Casimir bounds for spins 5/2 on a polyhedron of 12 triangles and 3 quadrilaterals

All 11 sites have spin s = 5/2. H = Σ J Sᵢ·Sⱼ over 24 bonds:
J = 2 on 1–2, 2–3, 2–4, 2–10, 2–11, 3–4, 3–7, 4–6, 4–7, 5–6, 6–7, 6–9, 6–10, 9–10, 9–11, 10–11
J = 1 on 1–4, 1–10, 3–8, 4–5, 5–10, 7–8, 8–9, 8–11
Bound E₀, the lowest of its 3.6×10⁸ energies, by splitting H into solvable pieces.

Bounds are rounded outwards (lower ones down, upper ones up). Gaps, the slack and its shares come from the printed numbers.

If H is a sum of pieces, E₀ is at least the sum of their lowest eigenvalues. S(A) sums the spins on the sites A, so S(A)² = Σ s(s+1) + 2Σ Sᵢ·Sⱼ. Two such spins of sizes a and b, coupled to c (written a ⊗ b → c), have S(A)·S(B) = [c(c+1) − a(a+1) − b(b+1)]/2. Images are under the 4 symmetries generated by (1 5)(2 6)(3 7)(9 11) and (1 5)(2 6)(3 9)(4 10)(7 11).

Minimizing each bond, E₀ ≥ −16×2×(5/2)×(5/2 + 1) − 8×(5/2)×(5/2 + 1) = −350. That would need S₄·S(1,2,3,5,6,7) = −6×8.75 = −52.5, below its minimum −40.

A star is a site with some of its neighbours. A linear program shares the couplings among stars:
  2 S₂·S(1,3,4,10,11) ≥ −2×(5/2)×(25/2 + 1) = −67.5; likewise S₆·S(4,5,7,9,10)
  S₄·S(1,3,5,7) ≥ −(5/2)×(10 + 1) = −27.5; likewise S₁₀·S(1,5,9,11)
  S₃·S(4,7,8) ≥ −(5/2)×(15/2 + 1) = −21.25; likewise S₇·S(3,4,8), S₉·S(8,10,11) and S₁₁·S(8,9,10)
Pairs in several pieces get their full J: 2×1 = 2 on 3–4, 3–7 (and pairs equivalent by symmetry). So E₀ ≥ −2×67.5 − 2×27.5 − 4×21.25 = −275. No weights do better: ⟨Sᵢ·Sⱼ⟩ = −8.75 on 1–2, 5–6; −6.25 on 1–4, 1–10, 2–3, 2–4, 2–10, 2–11, 3–8, 4–5, 4–6, 5–10, 6–7, 6–9, 6–10, 7–8, 8–9, 8–11; −7.5 on 3–4, 3–7, 4–7, 9–10, 9–11, 10–11 obeys all such inequalities at this energy. But it makes S(3,4,7)² = 26.25 + 2×(−3×7.5) = −18.75, below its minimum 0.75.

Adding triangles:
  0.5 S(1,2,4)² ≥ 0.5×(1/2)×(3/2) = 0.375; likewise S(1,2,10)², S(4,5,6)² and S(5,6,10)²
  S₂·S(3,11) ≥ −(5/2)×(5 + 1) = −15; likewise S₆·S(7,9)
  0.5 S(2,3,4)² ≥ 0.5×(1/2)×(3/2) = 0.375; likewise S(2,10,11)², S(4,6,7)² and S(6,9,10)²
  0.5 S(3,4,7)² ≥ 0.5×(1/2)×(3/2) = 0.375; likewise S(9,10,11)²
  0.5 S(3,7,8)² ≥ 0.5×(1/2)×(3/2) = 0.375; likewise S(8,9,11)²
Pairs in several pieces get their full J: 2×1 = 2 on 1–2, 2–3, 2–4, 3–4, 3–7 (and pairs equivalent by symmetry). Subtract the squares' s(s+1) terms, 18×8.75 = 157.5. So E₀ ≥ 4×0.375 − 2×15 + 4×0.375 + 2×0.375 + 2×0.375 − 157.5 = −183. Bicliques such as S(4,10)·S(1,2,5,6) gain nothing.

S(A)², S(B)² and S(A)·S(B) commute, so mixed pieces are solvable too, bonded or not:
  1.2 S₂·S(1,3,4,10,11) + 0.2 S(1,3,4,10,11)² is least at 5/2 ⊗ 15/2 → 5: 1.2×(−21.25) + 0.2×63.75 = −12.75 [2 images]
  −0.05 S(2,4)·S(8,9,11) + 0.015 S(2,4)² + 0.03 S(8,9,11)² is least at 0 ⊗ 1/2 → 1/2: −0.05×0 + 0.015×0 + 0.03×0.75 = 0.0225 [4 images]
  0.13 S₃·S(2,4,7,8) + 0.025 S(2,4,7,8)² is least at 5/2 ⊗ 6 → 7/2: 0.13×(−17.5) + 0.025×42 = −1.225 [4 images]
  0.4 S₁·S(2,4,10) + 0.1 S(2,4,10)² is least at 5/2 ⊗ 9/2 → 2: 0.4×(−13.75) + 0.1×24.75 = −3.025 [2 images]
  0.2 S(1,3)·S(2,4) − 0.2 S(1,3)² + 0.15 S(2,4)² is least at 5 ⊗ 4 → 1: 0.2×(−24) − 0.2×30 + 0.15×20 = −7.8 [4 images]
  0.7 S(3,7)·S(4,8) + 0.81 S(3,7)² is least at 2 ⊗ 5 → 3: 0.7×(−12) + 0.81×6 = −3.54 [2 images]
  −0.3 S₄·S(2,10,11) + 0.26 S(2,10,11)² is least at 5/2 ⊗ 1/2 → 3: −0.3×1.25 + 0.26×0.75 = −0.18 [4 images]
  −0.4 S₃·S₁₁ ≥ −0.4×(5/2)×(5/2) = −2.5; likewise S₇·S₉
Pairs in several pieces get their full J: 1.2 + 0.4 + 2×0.2 = 2 on 1–2; 0.4 − 0.4 = 0 on 1–3, 3–11; 2×0.4 + 0.2 = 1 on 1–4; 1.2 + 0.52 + 0.2 + 0.13 − 0.05 = 2 on 2–3; 1.2 + 0.52 + 0.3 + 0.2 + 0.05 + 0.03 − 0.3 = 2 on 2–4; 0.05 − 0.05 = 0 on 2–7; 2×0.05 − 2×0.05 = 0 on 2–8, 4–8; 0.7 + 0.52 + 0.4 + 0.2 + 0.13 + 0.05 = 2 on 3–4; 1.62 + 2×0.13 + 2×0.06 = 2 on 3–7; 0.7 + 0.13 + 2×0.06 + 0.05 = 1 on 3–8; 0.4 − 2×0.05 − 0.3 = 0 on 3–10; 2×0.4 + 2×0.2 − 4×0.3 = 0 on 4–10 (and pairs equivalent by symmetry). Subtract the squares' s(s+1) terms, 9.44×8.75 = 82.6. So E₀ ≥ −2×12.75 + 4×0.0225 − 4×1.225 − 2×3.025 − 4×7.8 − 2×3.54 − 4×0.18 − 2×2.5 − 82.6 = −162.96.

Any state's mean energy bounds E₀ from above. A collinear state with 2, 5, 7, 9 down frustrates 1–4, 1–10, 3–4, 3–8, 4–6, 6–10, 8–11, 10–11 and gives −12×12.5 − 4×6.25 + 4×6.25 + 4×12.5 = −100. In a coupled state Sᵢ acts as gᵢS(A) (projection theorem), with g = 1 at first. Joining A to B adds the energy K times the product S(A)·S(B), where K = Σ J gᵢgⱼ over the bonds between them:
  Align S(1,3,6,11) to 10: g = 1/4.
  Align S(2,5,7,9) to 10: g = 1/4.
  Align S(4,8,10) to 15/2: g = 1/3.
  S(2,5,7,9) with S(4,8,10), 10 ⊗ 15/2 → 21/2: product (120.75 − 110 − 63.75)/2 = −26.5, K = 4×2×(1/4)×(1/3) + 4×1×(1/4)×(1/3) = 1, energy −26.5; g scales by (110 − 26.5)/120.75 = 334/483 and 149/483.
  S(1,3,6,11) with S(2,4,5,7,8,9,10), 10 ⊗ 21/2 → 1/2: product (0.75 − 110 − 120.75)/2 = −115, K = 8×2×(167/966)×(1/4) + 4×1×(149/1449)×(1/4) + 4×2×(149/1449)×(1/4) = 1, energy −115.
So E₀ ≤ −26.5 − 115 = −141.5, with S = 1/2.

method | certified E₀ | relative gap to −148.13
24 bonds | ≥ −350.00 | 136%
+ 229 stars | ≥ −275.00 | 86%
+ 12 triangles | ≥ −183.00 | 24%
+ 23 bicliques | ≥ −183.00 | 24%
24 pieces as above | ≥ −162.96 | 10%
best mixed pieces found on pairs, ≤ 6 connected sites, stars or bicliques (0.3 s) | ≥ −159.38 | 7.6%
SDP, ⟨O†O⟩ ≥ 0 for O linear in the spins (20 moments, <0.1 s) | ≥ −181.39 | 22%
SDP, O quadratic (456 moments, 0.5 s) | ≥ −149.89 | 1.2%
collinear | ≤ −100.00 | 32%
coupled | ≤ −141.50 | 4.5%
matrix-product state (80 multiplets kept, S = 1/2, 5 s) | ≤ −148.13 | 0

Uncertified ⟨Sᵢ·Sⱼ⟩, averaged over images, in the matrix-product state (coupled state in brackets): −5.00 (−4.97) on 1–2, −4.20 (−2.58) on 1–4, −5.72 (−4.97) on 2–3, −1.28 (−2.58) on 2–4, −3.04 (−2.58) on 3–4, −4.71 (−4.97) on 3–7, −3.04 (−2.58) on 3–8. The last split's slack, −148.13 + 162.96 = 14.83, divides among its pieces by how far their means in that state (from unrounded correlations) exceed their minima:
piece | mean | minimum | share with images
−0.3 S₄·S(2,10,11) + 0.26 S(2,10,11)² | 0.93 | −0.18 | 30%
0.7 S(3,7)·S(4,8) + 0.81 S(3,7)² | −1.96 | −3.54 | 21%
0.2 S(1,3)·S(2,4) − 0.2 S(1,3)² + 0.15 S(2,4)² | −7.22 | −7.8 | 16%
0.4 S₁·S(2,4,10) + 0.1 S(2,4,10)² | −2.07 | −3.025 | 13%
−0.05 S(2,4)·S(8,9,11) + 0.015 S(2,4)² + 0.03 S(8,9,11)² | 0.35 | 0.0225 | 9%
1.2 S₂·S(1,3,4,10,11) + 0.2 S(1,3,4,10,11)² | −12.32 | −12.75 | 6%
0.13 S₃·S(2,4,7,8) + 0.025 S(2,4,7,8)² | −1.10 | −1.225 | 3%
−0.4 S₃·S₁₁ | −2.34 | −2.5 | 2%